Anticommuting sets for the Ising model in a tilted field on a square with a triangular roof

Each site has a spin ½ with Pauli matrices X, Y, Z, and a string is a product of these. Enclose the lowest eigenvalue E₀ of
  (a) H = −Z₁Z₂ − Z₁Z₄ − Z₁Z₅ − Z₂Z₃ − Z₂Z₅ − Z₃Z₄ − X₁ − X₂ − X₃ − X₄ − X₅ − Z₁ − Z₂ − Z₃ − Z₄ − Z₅
  (b) H = −Z₁Z₂ − Z₁Z₄ − Z₁Z₅ − Z₂Z₃ − Z₂Z₅ + Z₃Z₄ − 2X₁ − 2X₂ − X₃ − X₄ − 3X₅ − 2Z₁ − 2Z₂ − 2Z₃ − 2Z₄ − Z₅

Bounds are rounded outwards (lower ones down, upper ones up). Percentages come from the rounded numbers as printed.

(a) Giving each term its own lowest eigenvalue, E₀ ≥ −16. These terms anticommute:
  Z₁Z₂ with X₁, X₂
  Z₁Z₄ with X₁, X₄
  Z₁Z₅ with X₁, X₅
  Z₂Z₃ with X₂, X₃
  Z₂Z₅ with X₂, X₅
  Z₃Z₄ with X₃, X₄
  X₁ with Z₁
  X₂ with Z₂
  X₃ with Z₃
  X₄ with Z₄
  X₅ with Z₅
A sum Σ aP of mutually anticommuting strings squares to Σ a², so it is at least −√(Σ a²). Splitting the terms into such groups,
  −X₁ − Z₁ ≥ −√(1 + 1) = −√2
  −X₂ − Z₂ ≥ −√(1 + 1) = −√2
  −X₃ − Z₃ ≥ −√(1 + 1) = −√2
  −X₄ − Z₄ ≥ −√(1 + 1) = −√2
  −X₅ − Z₅ ≥ −√(1 + 1) = −√2
  −Z₁Z₂ − Z₂Z₃ − Z₁Z₄ − Z₃Z₄ − Z₁Z₅ − Z₂Z₅ ≥ −6 (term by term)
and E₀ ≥ −6 − 5√2 ≥ −13.0711.

Putting a = ⟨P⟩ gives Σ⟨P⟩² ≤ 1 on any such set. These inequalities can be added with weights, even where the sets overlap. The weighted sets
  1 × {X₁, Z₁}
  1 × {X₂, Z₂}
  1 × {Z₁Z₂, X₁}
  1 × {X₃, Z₃}
  1 × {Z₂Z₃, X₂}
  1 × {X₄, Z₄}
  1 × {Z₁Z₄, X₄}
  1 × {Z₃Z₄, X₃}
  1 × {X₅, Z₅}
  1 × {Z₁Z₅, X₅}
  1 × {Z₂Z₅, X₂}
add up to ⟨Z₁Z₂⟩² + ⟨Z₁Z₄⟩² + ⟨Z₁Z₅⟩² + ⟨Z₂Z₃⟩² + ⟨Z₂Z₅⟩² + ⟨Z₃Z₄⟩² + 2⟨X₁⟩² + 3⟨X₂⟩² + 2⟨X₃⟩² + 2⟨X₄⟩² + 2⟨X₅⟩² + ⟨Z₁⟩² + ⟨Z₂⟩² + ⟨Z₃⟩² + ⟨Z₄⟩² + ⟨Z₅⟩² ≤ 11. By Cauchy–Schwarz, with each squared coupling divided by its coefficient in that sum,
  ⟨H⟩² ≤ 11·(1 + 1 + 1 + 1 + 1 + 1 + 1/2 + 1/3 + 1/2 + 1/2 + 1/2 + 1 + 1 + 1 + 1 + 1) = 440/3,
so E₀ ≥ −12.1107.

For an upper bound, take these blocks side by side (unnormalized, with Z = 1 on ↑):
  7|↑↑⟩ + |↑↓⟩ + |↓↑⟩ on sites 1 and 2, with ⟨X₁⟩ = ⟨X₂⟩ = 14/51, ⟨Z₁⟩ = ⟨Z₂⟩ = 49/51, ⟨Z₁Z₂⟩ = 47/51
  6|↑↑⟩ + |↑↓⟩ + |↓↑⟩ on sites 3 and 4, with ⟨X₃⟩ = ⟨X₄⟩ = 6/19, ⟨Z₃⟩ = ⟨Z₄⟩ = 18/19, ⟨Z₃Z₄⟩ = 17/19
  6|↑⟩ + |↓⟩ on site 5, with ⟨X₅⟩ = 12/37, ⟨Z₅⟩ = 35/37
A term's mean is the product of its parts' means in the blocks. This gives ⟨H⟩ = −47/51 − (49/51)·(18/19) − (49/51)·(35/37) − (49/51)·(18/19) − (49/51)·(35/37) − 17/19 − 14/51 − 14/51 − 6/19 − 6/19 − 12/37 − 49/51 − 49/51 − 18/19 − 18/19 − 35/37 ≤ −11.7216.

Hence −12.1107 ≤ E₀ ≤ −11.7216, a gap of 3.3% of the trial energy's depth below the spectrum's mean (at 0). Numerically (uncertified) E₀ ≈ −11.7476, so the lower bound has 93% of the slack. In the numerical ground state the sets have Σ⟨P⟩² ≈ 1.00, 1.00, 0.94, 1.00, 0.90, 1.00, 0.94, 0.91, 1.00, 0.94, 0.90. Equality in the bound would need, among other things, ⟨X₁⟩ ≈ 0.45, ⟨X₅⟩ ≈ 0.45 and ⟨X₃⟩ ≈ 0.45, where that state has 0.25, 0.32 and 0.33.

(b) Term by term, E₀ ≥ −24. Grouping the terms,
  −2X₁ − 2Z₁ ≥ −√(4 + 4) = −2√2
  −2X₂ − 2Z₂ ≥ −√(4 + 4) = −2√2
  −X₃ − 2Z₃ ≥ −√(1 + 4) = −√5
  −X₄ − 2Z₄ ≥ −√(1 + 4) = −√5
  −3X₅ − Z₅ ≥ −√(9 + 1) = −√10
  −Z₁Z₂ − Z₂Z₃ − Z₁Z₄ + Z₃Z₄ − Z₁Z₅ − Z₂Z₅ ≥ −6 (term by term)
and E₀ ≥ −6 − 4√2 − 2√5 − √10 ≥ −19.2913.

The weighted sets
  8 × {X₁, Z₁}
  8 × {X₂, Z₂}
  2 × {Z₁Z₂, X₁}
  2 × {Z₁Z₂, X₂}
  7 × {X₃, Z₃}
  4 × {Z₂Z₃, X₂}
  7 × {X₄, Z₄}
  4 × {Z₁Z₄, X₁}
  2 × {Z₃Z₄, X₃}
  2 × {Z₃Z₄, X₄}
  5 × {X₅, Z₅}
  5 × {Z₁Z₅, X₅}
  5 × {Z₂Z₅, X₅}
add up to 4⟨Z₁Z₂⟩² + 4⟨Z₁Z₄⟩² + 5⟨Z₁Z₅⟩² + 4⟨Z₂Z₃⟩² + 5⟨Z₂Z₅⟩² + 4⟨Z₃Z₄⟩² + 14⟨X₁⟩² + 14⟨X₂⟩² + 9⟨X₃⟩² + 9⟨X₄⟩² + 15⟨X₅⟩² + 8⟨Z₁⟩² + 8⟨Z₂⟩² + 7⟨Z₃⟩² + 7⟨Z₄⟩² + 5⟨Z₅⟩² ≤ 61. By Cauchy–Schwarz,
  ⟨H⟩² ≤ 61·(1/4 + 1/4 + 1/5 + 1/4 + 1/5 + 1/4 + 4/14 + 4/14 + 1/9 + 1/9 + 9/15 + 4/8 + 4/8 + 4/7 + 4/7 + 1/5) = 98698/315,
so E₀ ≥ −17.7011.

For an upper bound, take these blocks side by side:
  5|↑⟩ + |↓⟩ on site 1, with ⟨X₁⟩ = 5/13, ⟨Z₁⟩ = 12/13
  5|↑⟩ + |↓⟩ on site 2, with ⟨X₂⟩ = 5/13, ⟨Z₂⟩ = 12/13
  4|↑⟩ + |↓⟩ on site 3, with ⟨X₃⟩ = 8/17, ⟨Z₃⟩ = 15/17
  4|↑⟩ + |↓⟩ on site 4, with ⟨X₄⟩ = 8/17, ⟨Z₄⟩ = 15/17
  2|↑⟩ + |↓⟩ on site 5, with ⟨X₅⟩ = 4/5, ⟨Z₅⟩ = 3/5
This gives ⟨H⟩ = −(12/13)·(12/13) − (12/13)·(15/17) − (12/13)·(3/5) − (12/13)·(15/17) − (12/13)·(3/5) + (15/17)·(15/17) − 2·(5/13) − 2·(5/13) − 8/17 − 8/17 − 3·(4/5) − 2·(12/13) − 2·(12/13) − 2·(15/17) − 2·(15/17) − 3/5 ≤ −15.5115.

Hence −17.7011 ≤ E₀ ≤ −15.5115, a gap of 14% of the trial energy's depth below the spectrum's mean (at 0). Numerically E₀ ≈ −15.5682, so the lower bound has 97% of the slack. In the ground state the sets have Σ⟨P⟩² ≈ 1.00, 1.00, 0.86, 0.86, 1.00, 0.84, 1.00, 0.84, 0.82, 0.82, 1.00, 0.93, 0.93. Equality in the bound would need, among other things, ⟨Z₃Z₄⟩ ≈ −0.86, ⟨Z₃⟩ ≈ 0.98 and ⟨Z₄⟩ ≈ 0.98, where that state has 0.78, 0.89 and 0.89.